Bounds on the spin states of a linear bridge between formally t₂g¹ and t₂g² ions

The cluster has eight orbitals and seven electrons, with model parameters in eV:
- ion A: orbitals xz, yz and xy at ε = 1, with xz and yz raised by 1; U = 6, J = 1
- ligand L: orbitals x and y at ε = 0; no interaction
- ion B: orbitals xz, yz and xy at ε = −2, with yz raised by 1; U = 6, J = 1
Each atom has Σ εᵢnᵢ + U Σ nᵢ↑nᵢ↓, plus Kanamori's (U − 5J/2)nᵢnⱼ − 2J Sᵢ·Sⱼ + J(c†ᵢ↑c†ᵢ↓cⱼ↓cⱼ↑ + h.c.) for each pair of its orbitals. The hopping −t Σσ (c†ᵢσ cⱼσ + h.c.) has t = 0.6 for A(xz)–L(x), A(yz)–L(y), B(xz)–L(x) and B(yz)–L(y).

E(S) is this finite model's lowest energy with total spin S. Which spin is lowest, and how much of the Hilbert space does a proof need?

Bounds are rounded outwards (lower ones down, upper ones up, after a tiny safety margin that can shift even round values). Unless stated otherwise, differences and percentages come from the printed numbers.

Write n(s) for an atom with n electrons and spin s. The atomic multiplets used below are
- A: 1(1/2) at 1; 2(1) at 6; 2(0) at 8; 3(3/2) at 14
- L: 0 for any filling
- B: 1(1/2) at −2; 2(1) at −1; 2(0) at 1; 3(3/2) at 4; 3(1/2) at 6.586, 7 and 9.414

Sort the states of spin S into classes by the multiplet on each atom. If a state's parts have lengths xₖ, then ⟨H⟩ ≥ Σ fₖxₖ² − 2Σ τₖₗxₖxₗ, where fₖ is class k's atomic energy and τₖₗ, for l < k, is the norm of the hopping between two classes. So this comparison matrix's lowest eigenvalue bounds E(S) from below. H also conserves the parity of the electron count in each of {A(xz), L(x), B(xz)}, {A(yz), L(y), B(yz)}, A(xy) and B(xy), so each parity sector can have its own matrix, and E(S) is at least the least of their bounds. Numerically a lowest state lies in (odd, even, odd, odd) for S = 1/2 and 3/2. There the matrix has 110 classes for S = 1/2 and 89 classes for S = 3/2, of which the table lists the main ones.

class | A L B | f | τ to earlier rows, S = 1/2 | τ to earlier rows, S = 3/2 | x² at the bound, S = 3/2 | true weight
1 | 1(1/2) 4(0) 2(1) | 0 | – | – | 0.919 | 0.928
2 | 1(1/2) 4(0) 2(0) | 2 | – | no such state | – | –
3 | 2(1) 4(0) 1(1/2) | 4 | – | – | 0.001 | 0.0003
4 | 1(1/2) 3(1/2) 3(3/2) | 5 | 0.693 to 1 | 0.693 to 1 | 0.018 | 0.017
5 | 2(1) 3(1/2) 2(1) | 5 | 1.04 to 1, 0.735 to 3 | 1.04 to 1, 0.735 to 3 | 0.043 | 0.038
6 | 2(0) 3(1/2) 2(1) | 7 | 0.600 to 1 | 0.600 to 1 | 0.007 | 0.007
7 | 1(1/2) 3(1/2) 3(1/2) | 7.586 | 0.554 to 1, 0.554 to 2 | 0.554 to 1 | 0.005 | 0.005
8 | 1(1/2) 3(1/2) 3(1/2) | 8 | 0.490 to 1, 0.849 to 2 | 0.490 to 1 | 0.003 | 0.003
9 | 2(1) 2(0) 3(3/2) | 10 | 0.735 to 4, 0.600 to 5 | 0.735 to 4, 0.600 to 5 | 0.0005 | 0.0002
10 | 2(1) 2(1) 3(3/2) | 10 | 0.600 to 4, 0.693 to 5 | 0.735 to 4, 0.693 to 5 | 0.0006 | 0.0003
11 | 1(1/2) 3(1/2) 3(1/2) | 10.414 | 0.230 to 1, 0.230 to 2 | 0.230 to 1 | 0.0005 | 0.0004
12 | 2(1) 2(0) 3(1/2) | 12.586 | 0.679 to 5, 0.735 to 7 | 0.679 to 5, 0.735 to 7 | 0.0003 | 0.0001
13 | 2(1) 2(0) 3(1/2) | 13 | 0.600 to 5, 0.735 to 8 | 0.600 to 5, 0.735 to 8 | 0.0002 | 0.00007
14 | 3(3/2) 2(1) 2(1) | 13 | 0.980 to 5 | 0.980 to 5 | 0.0002 | 0.0002
the rest | … | … | … | … | 0.002 | 0.0006

With their entries unrounded, the whole matrices' lowest eigenvalues are at least −0.45474 and −0.44949. Next, keep all states below a cut in f. Alone they give an upper bound. Keeping their coupling to the rest, whose own block is replaced by floors from its comparison matrix, gives a lower bound. For S = 3/2 the cuts keep 1, 9, 30, 157 and 426 of 1344 states. The last row is a verified diagonalization, and the others took 68 s in all.

method | E(1/2) | E(3/2)
classes by charge alone | ≥ −0.60371 | ≥ −0.54051
classes by multiplet | ≥ −0.49552 | ≥ −0.48080
classes by multiplet and parity | ≥ −0.45474 | ≥ −0.44949
cut at 1 eV | [−0.455, 0.001] | [−0.450, 0.001]
cut at 3 eV | [−0.455, 0.001] | [−0.450, 0.001]
cut at 6 eV | [−0.455, −0.294] | [−0.450, −0.295]
cut at 10 eV | [−0.43456, −0.40480] | [−0.43482, −0.40528]
cut at 16 eV | [−0.42811, −0.42171] | [−0.42861, −0.42247]
all states | [−0.427341, −0.427340] | [−0.428082, −0.428081]

For S = 3/2 the multiplet bound in the sector shown misses the last row's upper end by 0.021409 eV, or 5.0% of |E(3/2)|, which measures the gain from hopping. Making the true state's couplings between classes all negative accounts for 1% of the unrounded slack; that part is interference around loops of classes. The ground state is a quartet, as the same diagonalization puts the spins not shown at or above 4.712 eV, and the doublet is 0.740 to 0.742 meV higher. Only the last row puts every other spin shown above its energy. Comparing the bounds by multiplet and parity with each other would wrongly favour S = 1/2.

With every hopping scaled, the bound by multiplet and parity and a Lanczos vector give these brackets.

factor | E(1/2) | E(3/2) | width/|E(3/2)|
0.25 | [−0.02750, −0.02738] | [−0.02748, −0.02739] | 0.33%
0.5 | [−0.1107, −0.1089] | [−0.1104, −0.1090] | 1.3%
1.5 | [−1.075, −0.933] | [−1.046, −0.936] | 12%
2 | [−2.042, −1.599] | [−1.947, −1.609] | 21%